A sum of squares for two coupled anharmonic coordinates

A particle in two dimensions has H = −∇² + V with V = x⁴/2 + 9x²y² + 2y⁴ − 2x² − xy + 2y² (ħ²/2m = 1). E₀ is its lowest energy. Enclose E₀ between a sum of squares and a Gaussian.

Bounds are rounded outwards (lower ones down, upper ones up). Gaps and percentages come from the rounded numbers as printed.

For any real vector field W, H = ΣAᵢ†Aᵢ + U with Aᵢ = ∂ᵢ + Wᵢ and U = V + div W − |W|². So E₀ ≥ min U.

W = (x/2, y/2) has div W = 1 and |W|² = x²/4 + y²/4, so
  U = x⁴/2 + 9x²y² + 2y⁴ − 9x²/4 − xy + 7y²/4 + 1
    = (1/2)(x² + y² − 9/4)² + (3/2)(y² + 1/3)² + 8(xy − 1/16)² + 3y² − 83/48
and E₀ ≥ −83/48 > −1.73.

W = (x/4, 5y/2) has div W = 11/4 and |W|² = x²/16 + 25y²/4, so
  U = x⁴/2 + 9x²y² + 2y⁴ − 33x²/16 − xy − 17y²/4 + 11/4
    = (1/2)(x² + 5y²/3 − 33/16)² + (11/18)(y² − 117/176)² + (22/3)(xy − 3/44)² + 449/1408
and E₀ ≥ 449/1408 > 0.31.

Upper bound. Let ψ² be Gaussian with covariance C = [[α, κ], [κ, β]] and mean 0, so that its kinetic energy is tr C⁻¹/4. Here ⟨V⟩ = 3α²/2 + 9αβ + 18κ² + 6β² − 2α − κ + 2β. With α = 2/5, β = 1/5 and κ = 0, E₀ ≤ (5/8 + 5/4) + (6/25 + 18/25 + 6/25 − 4/5 + 2/5) = 107/40 < 2.68.

So 0.31 ≤ E₀ ≤ 2.68, a gap of 53% of the zero-point energy (4.51). Numerically (uncertified) E₀ ≈ 2.481. On the same scale the lower bounds −1.73 and 0.31 miss it by 93% and 48%, and the upper by 4.4%.